The scattering length of the potential e^(−r) + r²e^(−3r) in the s wave, bounded by its Born series

In the continuum in three dimensions, H = −∇² + g v(r) (ħ = 1, mass ½), with v(r) = e^(−r) + r²e^(−3r). At zero energy and ℓ = 0 the radial function R approaches 1 − a/r. How tightly do N Born terms confine a at g = 2 and g = −1.23, and what changes with v multiplied by e^(−r)?

Bounds are rounded outwards (lower ones down, upper ones up), as is the limit on the eigenvalues x, but coefficients in formulas go to the nearest. Percentages, except shares of μ, come from the printed numbers.

Expand r R = Σ(−g)ⁿfₙ from the free solution f₀ = r. Later orders are bounded and solve −fₙ₊₁″ = v fₙ with fₙ₊₁(0) = 0. Then a = m₀g − m₁g² + m₂g³ − …, with mₙ = fₙ₊₁(∞).

v f₀ = r e^(−r) + r³e^(−3r)
f₁ = 170/81 − (2 + r)e^(−r) − (8/81 + 2r/9 + 2r²/9 + r³/9)e^(−3r)
m₀ = 170/81 ≈ 2.098765
v f₁ = 170e^(−r)/81 − (2 + r)e^(−2r) + 170r²e^(−3r)/81 − (8/81 + 2r/9 + 20r²/9 + 10r³/9)e^(−4r) − (8r²/81 + 2r³/9 + 2r⁴/9 + r⁵/9)e^(−6r)
f₂ = 65831/46656 − 170e^(−r)/81 + (3/4 + r/4)e^(−2r) − (340/2187 + 680r/2187 + 170r²/729)e^(−3r) + (473/5184 + 133r/576 + 35r²/144 + 5r³/72)e^(−4r) + (35/17496 + 53r/5832 + r²/54 + 19r³/972 + 11r⁴/972 + r⁵/324)e^(−6r)
m₁ = 65831/46656 ≈ 1.410987
m₂ ≈ 1.036691, m₃ ≈ 0.7712511, m₄ ≈ 0.5749959, m₅ ≈ 0.4288451, m₆ ≈ 0.3198653

These are moments of a positive measure μ on the eigenvalues x of the Birman–Schwinger kernel K = √v (−∇²)⁻¹ √v, and a = ∫ g dμ/(1 + gx). Here Tr K = 29/27 ≈ 1.0741 and Tr K² = 40651/69984 ≈ 0.58086, which exceeds each x², so 0 < x < 1/1.31. For g > −1.31, Jensen's inequality for dμ shows that (170g/81)/(1 + 65831g/97920) is below a for repulsion and above it for attraction. For x dμ it gives a ≤ 170g/81 − (65831g²/46656)/(1 + 0.734728g). For (1 − 1.31x)dμ, whose mean is (m₁ − 1.31m₂)/(m₀ − 1.31m₁) ≈ 0.211371, it gives a ≥ 0.346247g/(1 + 0.211371g) + 1.75252g/(1 + 100g/131). With m₀m₂ − m₁² ≈ 0.18489, m₀m₃ − m₁m₂ ≈ 0.15592 and m₁m₃ − m₂² ≈ 0.013497, the two-point Gauss rule sharpens the first formula to (170g/81 + 0.358927g²)/(1 + 0.843312g + 0.0730006g²). Decimals are shown rounded, while these formulas, the Born sums and the bounds use unrounded ones. The tables use such rules for N moments, fixing nodes at the ends of the range as needed (Radau, Lobatto), and gaps are relative to a as found by direct integration.

At g = 2 the series diverges, its radius being below m₀/m₁ ≈ 1.487:
N | Born sum | lower | upper | gap
1 | 4.198 | 1.66 | 4.20 | 134%
2 | −1.446 | 1.79 | 1.964 | 9.2%
3 | 6.847 | 1.873 | 1.913 | 2.1%
4 | −5.493 | 1.89122 | 1.8998 | 0.45%
5 | 12.91 | 1.89161 | 1.892150 | 0.029%
6 | −14.54 | 1.8920824 | 1.892121 | 0.0020%
Direct integration (uncertified) gives 1.8920843, so the upper bound has 90% of the slack at N = 4.

At g = −1.23 the sector has no bound state, since 1.23 < 1.31:
N | Born sum | lower | upper | gap
1 | −2.581 | −42.3 | −2.5 | 142%
2 | −4.716 | −37.6 | −14.9 | 81%
3 | −6.645 | −35.9 | −24.7 | 40%
4 | −8.411 | −34.4 | −27.85 | 23%
5 | −10.03 | −29.7 | −28.0082 | 6.0%
6 | −11.51 | −28.14 | −28.01650 | 0.44%
7 | −12.88 | −28.0194 | −28.0166874 | 0.0097%
Direct integration (uncertified) gives −28.0166924, so the four-term sum misses by 70% and the Gauss rule by 0.59%.

With v multiplied by e^(−r):
v f₀ = r e^(−2r) + r³e^(−4r)
f₁ = 35/128 − (1/4 + r/4)e^(−2r) − (3/128 + 9r/128 + 3r²/32 + r³/16)e^(−4r)
m₀ = 35/128 = 0.2734375
v f₁ = 35e^(−2r)/128 − (1/4 + r/4 − 35r²/128)e^(−4r) − (3/128 + 9r/128 + 11r²/32 + 5r³/16)e^(−6r) − (3r²/128 + 9r³/128 + 3r⁴/32 + r⁵/16)e^(−8r)
f₂ = 8038613/169869312 − 35e^(−2r)/512 + (279/16384 − 3r/2048 − 35r²/2048)e^(−4r) + (5/1296 + 175r/13824 + 7r²/384 + 5r³/576)e^(−6r) + (315/2097152 + 477r/524288 + 81r²/32768 + 57r³/16384 + 11r⁴/4096 + r⁵/1024)e^(−8r)
m₁ = 8038613/169869312 ≈ 0.04732234
m₂ ≈ 0.008904480, m₃ ≈ 0.001694822
Now Tr K = 35/128 ≈ 0.27344 and Tr K² = 268589/7077888 ≈ 0.037948, so 0 < x < 1/5.1. For g > −5.1, 0.0460742g/(1 + 0.0594976g) + 0.227363g/(1 + 10g/51) ≤ a ≤ 35g/128 − 0.0473223g²/(1 + 0.188167g). At g = 2 that is 0.40898 ≤ a ≤ 0.40935, around the integrated 0.4091906, a gap of 0.090% instead of 2.1%. The Gauss rule (35g/128 + 0.0115126g²)/(1 + 0.215168g + 0.00467298g²) gives a ≥ 0.4091885. Numerically, the largest x is 1/5.242 instead of 1/1.341, and its share of μ 89% again.